Extending a lower bound as orbitals are added: 5 electrons in 5 orbitals of the radical cation of glyoxylic acid with its O4–C3–O5–H7 dihedral at 150°

C₂H₂O₃⁺, the radical cation of glyoxylic acid (SMILES O=CC(=O)O, with its heavy atoms numbered from the left), turned about its C3–O5 bond so that the dihedral O4–C3–O5–H7 is 150° (from 2°). Bond lengths in Å: O1–C2 1.15; C2–C3 1.75; O5–H7 0.99. We keep 5 electrons in 5 localized ROHF/6-31G orbitals of the doublet, and freeze the other 32. Filled in the mean field: 1 = σ(O5–H7), 2 = σ(O1–C2–C3). Half filled: 3 = p(O1). Empty: 4 = σ*(C2–C3), 5 = σ*(O5–H7).

Let a_p and b_p remove an up and a down electron from orbital p, and E_pq = a_p†a_q + b_p†b_q. Then H = Σ h_pq E_pq + ½ Σ (pq|rs) (E_pq E_rs − δ_qr E_ps) is defined by these rounded integrals, with h_pq = h_qp and (pq|rs) = (qp|rs) = (rs|pq). Any others are set to zero. That can drop small repulsion integrals, apart from their mean field, which we add to h. With that and the rounding, this H is only a model of the active space. Energies are in millihartree.
h11 = −2830, h22 = −2394, h33 = −1952, h44 = −1650, h55 = −1647, h12 = −27, h13 = 22, h14 = −22, h15 = −135, h23 = −2, h24 = −28, h25 = −3, h34 = −4, h35 = −5, h45 = 13
(11|11) = 836, (11|22) = 237, (11|33) = 224, (11|44) = 298, (11|55) = 693, (22|22) = 520, (22|33) = 445, (22|44) = 462, (22|55) = 218, (33|33) = 483, (33|44) = 363, (33|55) = 206, (44|44) = 553, (44|55) = 263, (55|55) = 677
(13|13) = 4, (14|14) = 5, (15|15) = 173, (23|23) = 134, (24|24) = 89, (34|34) = 69
(11|12) = 3, (11|13) = −23, (11|14) = 29, (11|15) = 98, (11|23) = 44, (11|24) = −21, (11|34) = −44, (11|45) = 11, (22|12) = −5, (22|14) = −3, (22|15) = 10, (22|23) = 6, (22|24) = 47, (22|25) = 3, (22|34) = 54, (22|45) = 6, (33|12) = −6, (33|13) = 5, (33|15) = 16, (33|23) = −93, (33|34) = 63, (33|45) = 3, (44|14) = −7, (44|15) = 32, (44|23) = 91, (44|24) = −6, (44|34) = −31, (44|45) = 6, (55|12) = 3, (55|13) = −16, (55|14) = 20, (55|15) = −4, (55|23) = 36, (55|24) = −13, (55|34) = −31, (55|35) = 3, (55|45) = 6
(12|23) = 4, (12|34) = −4, (13|14) = −4, (13|15) = −4, (13|23) = −6, (13|34) = 3, (14|15) = 7, (14|23) = −3, (15|23) = 7, (15|24) = −11, (15|34) = −17, (15|35) = −4, (15|45) = 7, (23|24) = 20, (23|34) = −48, (24|34) = 52

We have numbered the empty orbitals roughly in order of falling occupation, from a preliminary diagonalization of the whole active space. We begin with orbitals 1 to 4, dropping every term of H that has another, and then bring back orbital 5. H, E₀, the operators and the sums over orbitals always refer to the orbitals kept so far.

E₀ is the lowest energy of this finite-basis H for 5 electrons with total spin 1/2. ⟨H⟩ is linear in the moments γ_pq = ⟨E_pq⟩ and Γ(pq|rs) = ⟨E_pq E_rs⟩ − δ_qr γ_ps, the spin-free one- and two-electron reduced density matrices (RDMs). As H is real, we can take the state to be real, with γ_pq = γ_qp and Γ(pq|rs) = Γ(rs|pq) = Γ(qp|sr). Minimizing ⟨H⟩ over all values of the moments that meet a chosen set of necessary conditions is a semidefinite program, and gives a lower bound (the variational 2-RDM method, or bootstrap).

Our operators are the excitations E_pq, the triplet excitations M_pq = √6 b_p†a_q, the singlet pairs S_pq = b_q a_p + b_p a_q, the triplet pairs T_pq = √6 a_q a_p, the hole pairs S† and T†, and c_p = √2 a_p and c†. The square roots only clear fractions. Averaging a state over all directions of its spin leaves γ and Γ unchanged, so we always do so, for trial states too. Then γ and Γ determine the averages of our operators' products. Normal ordering gives
⟨E_pq†E_rs⟩ = δ_pr γ_qs + Γ(qp|rs)
⟨M_pq†M_rs⟩ = 3δ_pr γ_qs − Γ(qp|rs) − 2Γ(qs|rp)
⟨S_pq†S_rs⟩ = Γ(pr|qs) + Γ(ps|qr)

The N-representability conditions that we impose are:
- Sum rules, two for the number of electrons and one for the total spin: Σ γ_pp = 5, Σ_r Γ(pq|rr) = 4γ_pq and Σ Γ(pq|qp) = −4.
- Box bounds: 0 ≤ γ_pp ≤ 2, 0 ≤ Γ(pp|qq) ≤ 4, and any other γ is within ±1 and Γ within ±2.
- ⟨A†A⟩ ≥ 0 for each single operator A above.
- The square O†O has ⟨O†O⟩ ≥ 0 for every real combination O of the operators in a chosen basis, so that their moment matrix ⟨A†B⟩ is positive semidefinite. It has a block for each type of operator, and the constant 1 counts as type E. Complete blocks give the P (S, T), Q (S†, T†) and G (E, M) conditions.

This H is small enough to diagonalize, so we do that first. To make a trial state, we take the main kets of the exact lowest state, and optimize and round their amplitudes. This trial state, which we don't normalize, gives an upper bound. In its kets, pq creates the singlet pair a_p†b_q† + a_q†b_p†, pp creates a_p†b_p†, and a lone p creates a_p†.
ψ = 100|11 22 3⟩ + 6|11 23 4⟩ − 6|11 44 3⟩ − 4|11 22 4⟩ + 4|11 44 2⟩ + 3|11 24 3⟩ + 2|11 33 4⟩
Its energy is U ≈ −8908.650, and its correlation energy, counted from its first ket, is 12.7. The orbitals hold 2.00, 1.99, 1.00 and 0.02 electrons, each rounded separately. By the gap we mean U minus the lower bound, and by a gain or loss a rise or fall of the lower bound. We also solve with complete blocks beforehand, and use that bound and E₀ to judge our progress and decide when to stop.

We start with the operators that come nearest to annihilating ψ, those whose ⟨A†A⟩ in ψ is under 0.7 times its average over all states with this number and spin:
Block E: E12, E13, E14, E21, E23, E24, E33, E34, E44
Block M: all but M31, M32, M33, M41, M42 and M43
Block S: S14, S24, S33, S34, S44
Block S†: all but S34† and S44†
Block T: T14, T24, T34
Block T†: all but T34†
Block c: c4
Block c†: c1†, c2†
The bound is then −9606.

At each step we look for single operators or small groups that would rule out the current minimizer, and shortlist them, mainly by cheap estimates that use ψ. We try each candidate by solving again, and keep the one that raises the bound most per operator. Those that we show or work through are picked afterwards: the winner, and a sample that favours large gains and violations. Choices are made before rounding, and ties or very near ties are broken arbitrarily. Gains, losses and computed bounds follow from the rounded gaps, so a very small gain or loss shows as zero. Moments, matrix entries, weights and other diagnostics are each rounded from unrounded values, so they can disagree in the last digits, or show as zero when small. Numbers are computed in floating point unless they are called proved. Proved bounds are rounded outwards, and the windows between them come from the printed numbers, as do percentages. By the minimizer we mean the optimal moments, taken near their analytic centre if they aren't unique.

In tables, O combines the new operators, and perhaps some already in the basis, so that its square has a negative average at the minimizer.

Steps 1 to 4, showing only what we keep:
step | gap | add | O | ⟨O†O⟩ | in ψ | gain
1 | 697 | M42 | M24 + M34 − M42 | −18 | 5.1 | 452
2 | 244.8 | S34† | S11† − 0.9 S34† | −6.4 | 0.81 | 206.6
3 | 38.2 | S44† | S11† + 0.6 S44† | −3.5 | 1.4 | 24.8
4 | 13.36 | S23 | S34 − S44 − 0.4 S23 | −0.20 | 0.063 | 6.76

The dual solution is a certificate: it writes ⟨H⟩ as the bound plus nonnegative terms, such as weighted squares. A term's slack is its value in ψ, so the slacks add up to the gap and show where the bound, or ψ, falls short. In a tight certificate, an operator's square can therefore have a large weight only if the operator nearly annihilates ψ. A certificate's split into squares isn't unique, so squares that we quote in different places can come from different splits. If a square averages to −v at the minimizer, forcing it up to zero should raise the bound by about kv²/2, where k is its stiffness. A new operator often gains more than that, since it allows other squares too. One extra solve gives the stiffness of every square: 1/k = gᵀ(∇²Φ)⁻¹g, where g is the gradient of that average with respect to the independent moments, and Φ = −μ Σ log det is the interior-point solver's barrier, summed over the blocks and scalar inequalities, at the central path's point with μ = gap/200.

Step 5. The gap is 6.60. We try 18 candidates, and show 7.
(a) The minimizer has Γ(24|24) = −0.187 (−0.12 in ψ; coefficient 89 in ⟨H⟩, counting every term with this moment), Γ(24|34) = −0.067 (−0.040 in ψ; coefficient 104 in ⟨H⟩), Γ(22|22) = 1.97, Γ(22|23) = 0.02, Γ(22|33) = 1.97, Γ(23|32) = −0.97 and Γ(44|44) = 0.009. For O = S44 + 0.1 S22 + 0.1 S23,
⟨O†O⟩ = 2Γ(44|44) + 0.02Γ(22|22) + 0.01[Γ(22|33) + Γ(23|32)] + 0.4Γ(24|24) + 0.4Γ(24|34) + 0.04Γ(22|23) = 0.018 + 0.039 + 0.010 − 0.075 − 0.027 + 0.001 = −0.034, against 0.0067 in ψ.
Adding S22 would give the enlarged matrix the lowest eigenvalue −0.036, whose eigenvector's square has stiffness 5700, which suggests a gain of 3.7. It gains 3.40.
(b) The minimizer has Γ(24|24) = −0.19 (−0.12 in ψ; coefficient 89 in ⟨H⟩) and Γ(23|34) = 0.14 (0.09 in ψ; coefficient −96 in ⟨H⟩). For A = M24, B = M23, C = M33 and D = M42,
⟨A†A⟩ = 3γ44 − 2Γ(22|44) − Γ(24|42) = 0.062
⟨A†B⟩ = 3γ34 − 2Γ(22|34) − Γ(23|42) = −0.001, ⟨B†B⟩ = 3γ33 − 2Γ(22|33) − Γ(23|32) = 0.03
⟨A†C⟩ = −2Γ(23|34) − Γ(24|33) = −0.261, ⟨B†C⟩ = −3Γ(23|33) = −0.07, ⟨C†C⟩ = 3γ33 − 3Γ(33|33) = 2.99
⟨A†D⟩ = −3Γ(24|24) = 0.560, ⟨B†D⟩ = −3Γ(23|24) = 0.14, ⟨C†D⟩ = −2Γ(23|34) − Γ(24|33) = −0.26, ⟨D†D⟩ = 3γ22 − 2Γ(22|44) − Γ(24|42) = 5.91
So O = A + 0.4B + 0.1C − 0.1D has ⟨O†O⟩ = −0.021, against 0.019 in ψ.
Adding M33 would give eigenvalue −0.025 and stiffness 13000, so we expect 4.1. It gains 3.12.
Gains from other candidates: E22 → 0.10; E32 → 1.00; E42 → 1.97; M32 → 0.40; T34† → 0.37.
We keep S22, which takes a singlet pair from σ(O1–C2–C3). To see why S44 and S22 go together, note that S44|11 44 3⟩ = S22|11 22 3⟩. These kets have amplitudes −6 and 100 in ψ, so they cancel in S44 + 0.06 S22. Its square averages to 0.0063 in ψ, against 0.021 for S44 alone. The new certificate has S22 in the square of S44 + 0.18 S34 + 0.15 S33 + 0.09 S22 + …, with weight 131, and its cross terms with S22 supply 46 of the coefficient 89 of Γ(24|24) in ⟨H⟩.

Step 6. The gap is 3.20. We try 19 candidates, and show 9.
Slack in each block or other part of the certificate, leaving out any that rounds to zero: E 0.04, M 0.34, S 1.00, S† 1.71, T† 0.11.
Terms with most slack, taking at most one from each block: the square of S23† − 0.59 S24† + 0.56 S33† + 0.34 S22† + … with weight 100 has 1.3; the square of S34 + 0.42 S44 + 0.18 S33 + 0.17 S24 + … with weight 152 has 0.7.
add | lowest eigenvector of the enlarged matrix | eigenvalue −v | eigenvector's square in ψ | k | kv²/2 | gain
E32 | 0.8 E14 + 0.5 E34 − 0.2 E24 − 0.1 E32 + … | −0.0073 | 0.0036 | 2300 | 0.06 | 0.13
E42 | 0.8 E13 + 0.6 E24 + 0.2 E23 + 0.08 E42 + … | −0.0068 | 0.0040 | 3000 | 0.07 | 0.13
E43 | 0.6 E23 − 0.5 E13 − 0.5 E14 − 0.07 E43 + … | −0.00056 | 0.0012 | 22000 | <0.01 | 0.01
M32, M33, M43 | 0.9 M24 − 0.3 M13 + 0.2 M34 + 0.2 M14 + … | −0.013 | 0.0073 | 9300 | 0.79 | 1.98
M33 | 0.8 M24 − 0.4 M13 + 0.3 M23 + 0.06 M33 + … | −0.0066 | 0.0089 | 22000 | 0.48 | 0.68
M33, M43 | 0.8 M24 + 0.3 M34 − 0.3 M13 − 0.2 M44 + … | −0.011 | 0.0077 | 12000 | 0.73 | 1.64
M43 | 0.8 M44 + 0.4 M13 − 0.3 M14 + 0.05 M43 + … | −0.0031 | 0.013 | 3800 | 0.02 | 0.05
S13 | S33 − 0.1 S34 + 0.1 S44 + 0.02 S13 + … | −0.00035 | 0.0019 | 7600 | <0.01 | 0.01
T34† | T12† + 0.2 T24† − 0.2 T23† + 0.05 T34† + … | −0.0061 | 0.0059 | 1600 | 0.03 | 0.11
We keep M33 and M43. The new certificate has M33 in the square of M24 + 0.42 M34 + 0.36 M23 − 0.09 M42 + 0.08 M33 + …, with weight 152, and its cross terms with M33 supply −43 of the coefficient −96 of Γ(23|34) in ⟨H⟩.

With 7 operators added, the gap is 1.564. We stop here, and accept this gap against the 1.120 that complete blocks would leave. We try removing each operator in turn, and drop 20 that add little. We keep these, with a gap of 1.616:
Complete blocks: S†
Block M: all but M11, M12, M21, M22, M31, M32 and M41
Block S: all but S11, S12, S13 and S14
Block T†: all but T34†

The sum-of-squares certificate for the conditions that we chose, rounded to rational numbers and verified in exact arithmetic, proves E₀ ≥ −8910.266.

With the trial state, we have proved −8910.266 ≤ E₀ ≤ −8908.650, a window of 1.616, or 13% of ψ's correlation energy. Our earlier diagonalization gave E₀ ≈ −8908.809, so the lower bound is off by 1.457 and the upper by 0.159.

Now bring back orbital 5, σ*(O5–H7). That can lower E₀, so the last lower bound need not hold.

As before, we first diagonalize H, solve with complete blocks, and make a trial state:
ψ = 200|11 22 3⟩ − 16|22 55 3⟩ − 13|11 44 3⟩ + 12|11 23 4⟩ − 9|11 22 4⟩ + 8|11 44 2⟩ + 5|11 24 3⟩ + 4|11 33 4⟩ + 2|15 22 4⟩ − |15 22 3⟩ + |15 24 3⟩ + |22 55 4⟩ − |23 55 4⟩ + |44 55 3⟩
Its energy is U ≈ −8923.345, and its correlation energy, counted from its first ket, is 27. The orbitals hold 1.99, 1.98, 1.00, 0.02 and 0.01 electrons.

With the basis that we have, the bound is −10521.

No operator in the basis acts on the new orbital yet. So for as long as box bounds account for over 30% of the gap, we try whole classes of operators that do, and keep the class that gains most per operator if it closes at least a fifth of the gap. The gap is 1598.
Terms with most slack: 173(2 + Γ(15|15)) has 319; 132(2 + Γ(11|15)) has 263; 72(2 − Γ(15|55)) has 144.
The off-diagonal moments that lower the minimizer's energy most, relative to ψ, are Γ(11|15) = −2 (−0.01 in ψ; coefficient 196 in ⟨H⟩), Γ(15|15) = −2 (−0.16 in ψ; coefficient 173 in ⟨H⟩), γ15 = 1 (−0.01 in ψ; coefficient −270 in ⟨H⟩) and Γ(23|34) = 0.99 (0.10 in ψ; coefficient −96 in ⟨H⟩).
add | gain
E15, E25, E35, E45 | 42
E15, E25, E35, E45, E51, E52, E53, E54, E55 | 558
E51, E52, E53, E54 | 26
M15, M25, M35, M45 | 105
M15, M25, M35, M45, M51, M52, M53, M54, M55 | 1030
M51, M52, M53, M54 | 272
S15, S25, S35, S45, S55 | 234
S15†, S25†, S35†, S45†, S55† | 988
T15, T25, T35, T45 | 30
T15†, T25†, T35†, T45† | 84
We keep S15†, S25†, S35†, S45† and S55†.

The gap is 610.
Off the diagonal, the energy is lowered most by Γ(15|44) = −2 (0.00 in ψ; coefficient 64 in ⟨H⟩), Γ(23|34) = 1.03 (0.10 in ψ; coefficient −96 in ⟨H⟩) and γ15 = 0.31 (−0.01 in ψ; coefficient −270 in ⟨H⟩).
add | gain
E15, E25, E35, E45 | 26
E15, E25, E35, E45, E51, E52, E53, E54, E55 | 111
E51, E52, E53, E54 | 3
M15, M25, M35, M45 | 298
M15, M25, M35, M45, M51, M52, M53, M54, M55 | 543
M51, M52, M53, M54 | 253
S15, S25, S35, S45, S55 | 94
T15, T25, T35, T45 | 62
T15†, T25†, T35†, T45† | 373
We keep T15†, T25†, T35† and T45†.

The gap is 236.7.
Slack by part: box bounds 91, single operators 3, M 61, S 3, S† 53, T† 26.
Terms with most slack: 33(2 + Γ(11|45)) has 67; the square of M24 + 0.38 M33 − 0.2 M14 − 0.15 M44 + … with weight 107 has 36.
Off the diagonal, the energy is lowered most by Γ(23|34) = 0.98 (0.10 in ψ; coefficient −96 in ⟨H⟩), Γ(15|15) = −0.42 (−0.16 in ψ; coefficient 173 in ⟨H⟩), Γ(11|45) = −2 (0.00 in ψ; coefficient 22 in ⟨H⟩) and Γ(24|55) = 1.11 (0.00 in ψ; coefficient −26 in ⟨H⟩).
add | gain
E15, E25, E35, E45 | 21.2
E15, E25, E35, E45, E51, E52, E53, E54, E55 | 96.6
E51, E52, E53, E54 | 0.5
M15, M25, M35, M45 | 119.8
M15, M25, M35, M45, M51, M52, M53, M54, M55 | 192.2
M51, M52, M53, M54 | 38.1
S15, S25, S35, S45, S55 | 110.5
T15, T25, T35, T45 | 56.1
We keep M15, M25, M35 and M45.

Steps 1 to 4, showing only what we keep:
step | gap | add | O | ⟨O†O⟩ | in ψ | gain
1 | 116.9 | M55 | M45 + M55 | −5.2 | 0.04 | 51.9
2 | 65.0 | M54 | M54 + 0.9 M45 | −1.9 | 0.09 | 15.2
3 | 49.8 | T34† | T12† + 0.5 T34† | −1.0 | 0.74 | 5.8
4 | 44.0 | S11, S55 | S55 + 0.2 S11 | −0.12 | 0.057 | 11.5

Step 5. The gap is 32.5. We try 24 candidates, and show 12.
Slack by part: single operators 0.1, M 5.4, S 3.6, S† 8.3, T† 15.1.
Terms with most slack: the square of T13† + 0.65 T12† − 0.33 T14† + 0.19 T45† + … with weight 47 has 11; the square of S11† − 0.51 S15† − 0.5 S13† + 0.28 S14† + … with weight 90 has 3.7.
(a) The minimizer has Γ(15|34) = 0.47 (0.02 in ψ; coefficient −34 in ⟨H⟩) and Γ(15|24) = 0.37 (0.02 in ψ; coefficient −22 in ⟨H⟩). For A = M35, B = M25 and C = M41,
⟨A†A⟩ = 3γ55 − 2Γ(33|55) − Γ(35|53) = 0.033
⟨A†B⟩ = −2Γ(23|55) − Γ(25|53) = 0.009, ⟨B†B⟩ = 3γ55 − 2Γ(22|55) − Γ(25|52) = 0.08
⟨A†C⟩ = −Γ(14|35) − 2Γ(15|34) = −0.65, ⟨B†C⟩ = −Γ(14|25) − 2Γ(15|24) = −0.54, ⟨C†C⟩ = 3γ11 − 2Γ(11|44) − Γ(14|41) = 5.83
So O = A + 0.5B + 0.2C has ⟨O†O⟩ = −0.073, against 0.24 in ψ.
Adding M41 would give eigenvalue −0.10 and stiffness 290, so we expect 1.5. It gains 2.2.
(b) The minimizer has Γ(15|34) = 0.47 (0.02 in ψ; coefficient −34 in ⟨H⟩). For A = E15, B = E24, C = E43 and D = E51,
⟨A†A⟩ = γ55 + Γ(15|51) = 0.05
⟨A†B⟩ = Γ(15|42) = 0.03, ⟨B†B⟩ = γ44 + Γ(24|42) = 0.04
⟨A†C⟩ = Γ(15|34) = 0.47, ⟨B†C⟩ = Γ(24|34) = −0.08, ⟨C†C⟩ = γ33 + Γ(34|43) = 0.98
⟨A†D⟩ = Γ(15|15) = −0.26, ⟨B†D⟩ = Γ(15|24) = 0.37, ⟨C†D⟩ = Γ(15|43) = 0.03, ⟨D†D⟩ = γ11 + Γ(15|51) = 1.95
So O = A − 0.6B − 0.4C + 0.2D has ⟨O†O⟩ = −0.35, against 0.16 in ψ.
Adding E15, E24, E43 and E51 would give eigenvalue −0.23 and stiffness 320, so we expect 8.5. They gain 9.8.
Gains from other candidates: E15, E42 and E43 → 6.5; E15, E43 and E51 → 5.9; M21 → 0.9; M32 → 0.9; M51 → 0.4; M53 → 0.6; S13 → 0.1; S14 → 0.5; S45 → 0.3; T12, T13, T25 and T45 → 4.7.
We keep E15, E24, E43 and E51. Note that E15|22 55 3⟩ = E51|11 22 3⟩. These kets have amplitudes −16 and 200 in ψ, so they cancel in E15 + 0.08 E51. Its square averages to 0.00074 in ψ, against 0.013 for E15 alone. The new certificate has E51 in the square of E15 − 0.42 E24 + 0.18 E51 − 0.16 E43, with weight 85, and its cross terms with E51 supply 30 of the coefficient 173 of Γ(15|15) in ⟨H⟩.

Step 6. The gap is 22.70. We try 46 candidates, and show 7.
Off the diagonal, the energy is lowered most by Γ(23|34) = 0.23 (0.10 in ψ; coefficient −96 in ⟨H⟩), Γ(15|15) = −0.23 (−0.16 in ψ; coefficient 173 in ⟨H⟩) and Γ(22|34) = −0.15 (−0.09 in ψ; coefficient 108 in ⟨H⟩).
add | eigenvector | −v | in ψ | k | kv²/2 | gain
E23 | 0.7 E23 + 0.5 E15 − 0.4 E24 − 0.2 E43 + … | −0.081 | 0.056 | 930 | 3.1 | 4.08
E23, E32, E34 | 0.7 E15 − 0.6 E34 + 0.4 E23 + 0.2 E32 + … | −0.14 | 0.053 | 380 | 3.7 | 5.70
E42 | 0.8 E15 − 0.5 E24 + 0.2 E51 − 0.2 E42 + … | −0.047 | 0.051 | 2500 | 2.8 | 2.58
E44 | 0.9 E15 + 0.4 E44 + 0.1 E51 − 0.1 E24 + … | −0.018 | 0.021 | 1500 | 0.24 | 0.52
M12 | 0.7 M12 + 0.5 M14 − 0.5 M54 + 0.1 M44 + … | −0.061 | 0.027 | 450 | 0.84 | 1.72
S15 | 0.7 S55 − 0.7 S15 + 0.07 S11 − 0.07 S34 + … | −0.026 | 0.0014 | 550 | 0.19 | 0.30
T25, T45 | 0.8 T45 − 0.7 T25 | −0.028 | 0.018 | 700 | 0.27 | 0.46
We keep E23, which moves an electron from p(O1) to σ(O1–C2–C3). Since E23 puts an electron into the nearly full σ(O1–C2–C3), it nearly annihilates ψ, and its square averages to only 0.014 there. The new certificate has E23 in the square of E23 − 0.92 E24 + 0.55 E15 − 0.3 E43 + …, with weight 54, and its cross terms with E23 supply −32 of the coefficient −96 of Γ(23|34) in ⟨H⟩.

Step 7. The gap is 18.62. We try 44 candidates, and show 11.
Slack by part: single operators 0.5, E 3.6, M 4.8, S 1.9, S† 3.3, T† 4.5.
(a) The minimizer has Γ(15|24) = 0.27 (0.02 in ψ; coefficient −22 in ⟨H⟩). For A = E15, B = E24, C = E42 and D = E51,
⟨A†A⟩ = γ55 + Γ(15|51) = 0.031
⟨A†B⟩ = Γ(15|42) = −0.036, ⟨B†B⟩ = γ44 + Γ(24|42) = 0.04
⟨A†C⟩ = Γ(15|24) = 0.27, ⟨B†C⟩ = Γ(24|24) = −0.20, ⟨C†C⟩ = γ22 + Γ(24|42) = 1.97
⟨A†D⟩ = Γ(15|15) = −0.22, ⟨B†D⟩ = Γ(15|24) = 0.27, ⟨C†D⟩ = Γ(15|42) = −0.04, ⟨D†D⟩ = γ11 + Γ(15|51) = 1.97
So O = A − 0.7B − 0.2C + 0.2D has ⟨O†O⟩ = −0.066, against 0.070 in ψ.
Adding E42 would give eigenvalue −0.054 and stiffness 1200, so we expect 1.7. It gains 2.24.
(b) The minimizer has Γ(15|15) = −0.220 (−0.16 in ψ; coefficient 173 in ⟨H⟩), Γ(25|55) = 0.0041 (0.000 in ψ; coefficient 0 in ⟨H⟩), Γ(25|52) = −0.031 (−0.013 in ψ; coefficient 0 in ⟨H⟩), Γ(11|11) = 1.96, Γ(12|15) = −0.001, Γ(22|55) = 0.037 and Γ(55|55) = 0.0246. For O = S55 − 0.7 S25 + 0.1 S11,
⟨O†O⟩ = 2Γ(55|55) + 0.49[Γ(22|55) + Γ(25|52)] + 0.02Γ(11|11) − 2.8Γ(25|55) + 0.4Γ(15|15) − 0.28Γ(12|15) = 0.0492 + 0.0029 + 0.0392 − 0.0115 − 0.0880 + 0.0003 = −0.0079, against 0.0080 in ψ.
Adding S25 would give eigenvalue −0.011 and stiffness 1300, so we expect 0.08. It gains 0.20.
Gains from other candidates: E11, E33 and E42 → 4.38; E13 → 0.28; E31 → 0.12; E34 → 1.14; E34 and E42 → 3.16; E53 → 0.20; M12 → 1.25; M31 → 0.29; T15 and T45 → 1.00.
We keep E42, which moves an electron from σ(O1–C2–C3) to σ*(C2–C3). The new certificate has E42 in the square of E15 + 0.37 E23 − 0.26 E24 − 0.05 E42 + …, with weight 136, and its cross terms with E42 supply −12 of the coefficient −22 of Γ(15|24) in ⟨H⟩.

Step 8. The gap is 16.38. We try 43 candidates, and show 13.
Terms with most slack: the square of E15 + 0.93 E23 − 0.55 E24 − 0.28 E43 + … with weight 72 has 2.3; the square of T23† − 0.17 T12† + 0.11 T24† + 0.09 T14† + … with weight 74 has 2.0.
(a) The minimizer has Γ(15|43) = 0.042 (0.00 in ψ; coefficient −34 in ⟨H⟩), γ11 = 1.97, γ44 = 0.036, γ55 = 0.030, Γ(15|15) = −0.21, Γ(15|34) = 0.06, Γ(15|51) = 0.000 and Γ(34|43) = −0.019. For O = E15 − 0.9 E34 + 0.1 E51,
⟨O†O⟩ = [γ55 + Γ(15|51)] + 0.81[γ44 + Γ(34|43)] + 0.01[γ11 + Γ(15|51)] − 1.8Γ(15|43) + 0.2Γ(15|15) − 0.18Γ(15|34) = 0.030 + 0.014 + 0.020 − 0.076 − 0.042 − 0.011 = −0.065, against 0.014 in ψ.
Adding E34 would give eigenvalue −0.045 and stiffness 690, so we expect 0.70. It gains 0.92.
(b) The minimizer has Γ(24|33) = −0.083 (−0.01 in ψ; coefficient 0 in ⟨H⟩), γ33 = 1.002, Γ(11|11) = 1.96, Γ(11|24) = 0.002, Γ(11|33) = 1.961, Γ(24|42) = 0.003 and Γ(33|33) = 0.016. For O = E24 + 0.9 E33 − 0.5 E11,
⟨O†O⟩ = [γ44 + Γ(24|42)] + 0.81[γ33 + Γ(33|33)] + 0.25[γ11 + Γ(11|11)] + 1.8Γ(24|33) − Γ(11|24) − 0.9Γ(11|33) = 0.039 + 0.825 + 0.983 − 0.149 − 0.002 − 1.765 = −0.069, against 0.027 in ψ.
Adding E11 and E33 would give eigenvalue −0.069 and stiffness 680, so we expect 1.6. They gain 2.14, and separately they gain 0.09 and 0.33.
(c) The minimizer has Γ(12|44) = 0.010 (0.000 in ψ; coefficient 0 in ⟨H⟩) and Γ(14|41) = −0.036 (−0.019 in ψ; coefficient 5 in ⟨H⟩). For A = S24 and B = S14,
⟨A†A⟩ = Γ(22|44) + Γ(24|42) = 0.0069
⟨A†B⟩ = Γ(12|44) + Γ(14|42) = 0.0124, ⟨B†B⟩ = Γ(11|44) + Γ(14|41) = 0.0140
So O = A − 0.8B has ⟨O†O⟩ = −0.0040, against 0.016 in ψ.
Adding S14 would give eigenvalue −0.012 and stiffness 1200, so we expect 0.09. It gains 0.22.
Gains from other candidates: E11, E33 and E34 → 2.93; E11, E33 and E55 → 2.72; E13 → 0.38; E44 → 0.80; E53 → 0.20; M31 → 0.10; M51 → 0.80; S45 → 0.09; T15, T25 and T45 → 1.15; T15 and T45 → 1.02.
We keep E11 and E33. Note that E33|11 22 3⟩ = 0.5 E11|11 22 3⟩. So this ket of ψ is annihilated by E33 − 0.5 E11. Its square averages to 0.010 in ψ, against 1.0 for E33 alone. The new certificate has E11 in the square of E24 + 0.62 E33 − 0.3 E11 + 0.1 E42 + …, with weight 44, and its cross terms with E11 supply −29 of the coefficient −42 of Γ(11|24) in ⟨H⟩.

Step 9. The gap is 14.24. We try 41 candidates, and show 7.
Off the diagonal, the energy is lowered most by Γ(22|34) = −0.16 (−0.09 in ψ; coefficient 108 in ⟨H⟩), Γ(23|34) = 0.17 (0.10 in ψ; coefficient −96 in ⟨H⟩) and Γ(15|15) = −0.20 (−0.16 in ψ; coefficient 173 in ⟨H⟩).
add | eigenvector | −v | in ψ | k | kv²/2 | gain
E32, E34 | 0.7 E15 − 0.7 E34 + 0.2 E32 + 0.1 E24 + … | −0.072 | 0.021 | 730 | 1.9 | 2.10
E34 | 0.8 E15 − 0.6 E34 + 0.1 E51 + 0.07 E23 + … | −0.032 | 0.010 | 1100 | 0.56 | 0.79
M51 | 0.7 M15 − 0.5 M45 − 0.4 M25 − 0.09 M51 + … | −0.034 | 0.024 | 780 | 0.45 | 0.71
S15 | 0.7 S15 − 0.6 S55 − 0.3 S44 + 0.2 S34 + … | −0.0080 | 0.0015 | 1500 | 0.05 | 0.06
T15, T35, T45 | 0.8 T15 + 0.6 T45 − 0.3 T35 | −0.054 | 0.0019 | 400 | 0.58 | 0.96
T15, T45 | 0.8 T15 + 0.6 T45 | −0.047 | 0.0003 | 390 | 0.43 | 0.74
T23, T24 | T24 + 0.08 T23 | −0.019 | 0.019 | 2800 | 0.51 | 0.69
We keep E32 and E34. Note that E34|11 23 4⟩ = E32|11 22 3⟩ and E34|11 24 3⟩ = E32|11 22 3⟩. In ψ, |11 23 4⟩, |11 24 3⟩ and |11 22 3⟩ have amplitudes 12, 5 and 200, so they cancel in E34 − 0.085 E32. Its square averages to 0.0083 in ψ, against 0.017 for E34 alone. The new certificate has E32 in the square of E34 − 0.51 E15 − 0.37 E24 − 0.18 E32 + …, with weight 48, and its cross terms with E32 supply 9.0 of the coefficient 14 of Γ(15|23) in ⟨H⟩.

Steps 10 and 11, showing only what we keep:
step | gap | add | O | ⟨O†O⟩ | in ψ | gain
10 | 12.14 | E55 | E24 + 0.8 E33 − 0.7 E55 − 0.4 E11 + 0.1 E42 | −0.028 | 0.0073 | 1.10
11 | 11.04 | 1 | E55 − 0.9 E23 + 0.87 E11 + 0.1 E43 − 1.7 | −0.019 | 0.0055 | 3.22

With 30 operators added, the gap is 7.82. We stop here to keep the program small. We try removing each operator in turn, and drop M25, T35† and T45†, which add little. The gap is then 7.96.

The sum-of-squares certificate for the conditions that we chose, rounded to rational numbers and verified in exact arithmetic, proves E₀ ≥ −8931.31. These are some of its main squares:
weight | operator | slack
332 | E15 + 0.1 E51 − 0.06 E24 − 0.05 E34 + … | 0.5
288 | E55 + 0.98 E11 − 0.36 E34 − 2.2 + … | 0.2
150 | S55 + 0.1 S11 + … | 0.2
136 | S11† + 0.2 S15† + 0.11 S14† + 0.09 S55† + … | 0.4
122 | M24 + 0.4 M34 + 0.28 M23 − 0.11 M44 + … | 1.0
Since E15 puts an electron into the nearly full σ(O5–H7), it nearly annihilates ψ, and its square averages to only 0.013 there.

With the trial state, we have proved −8931.31 ≤ E₀ ≤ −8923.34, a window of 7.97, or 30% of ψ's correlation energy. Our earlier diagonalization gave E₀ ≈ −8923.73, so the lower bound is off by 7.58 and the upper by 0.39.

Here is a summary, with the gaps that complete blocks would leave, alone and with the T1 and T2 conditions (⟨O†O + OO†⟩ ≥ 0 for every cubic O):
orbitals | operators kept | gap | with P, Q and G | with T1 and T2 too
4 | 30 | 1.616 | 1.120 | 0.159
5 | 57 | 7.96 | 2.903 | 0.428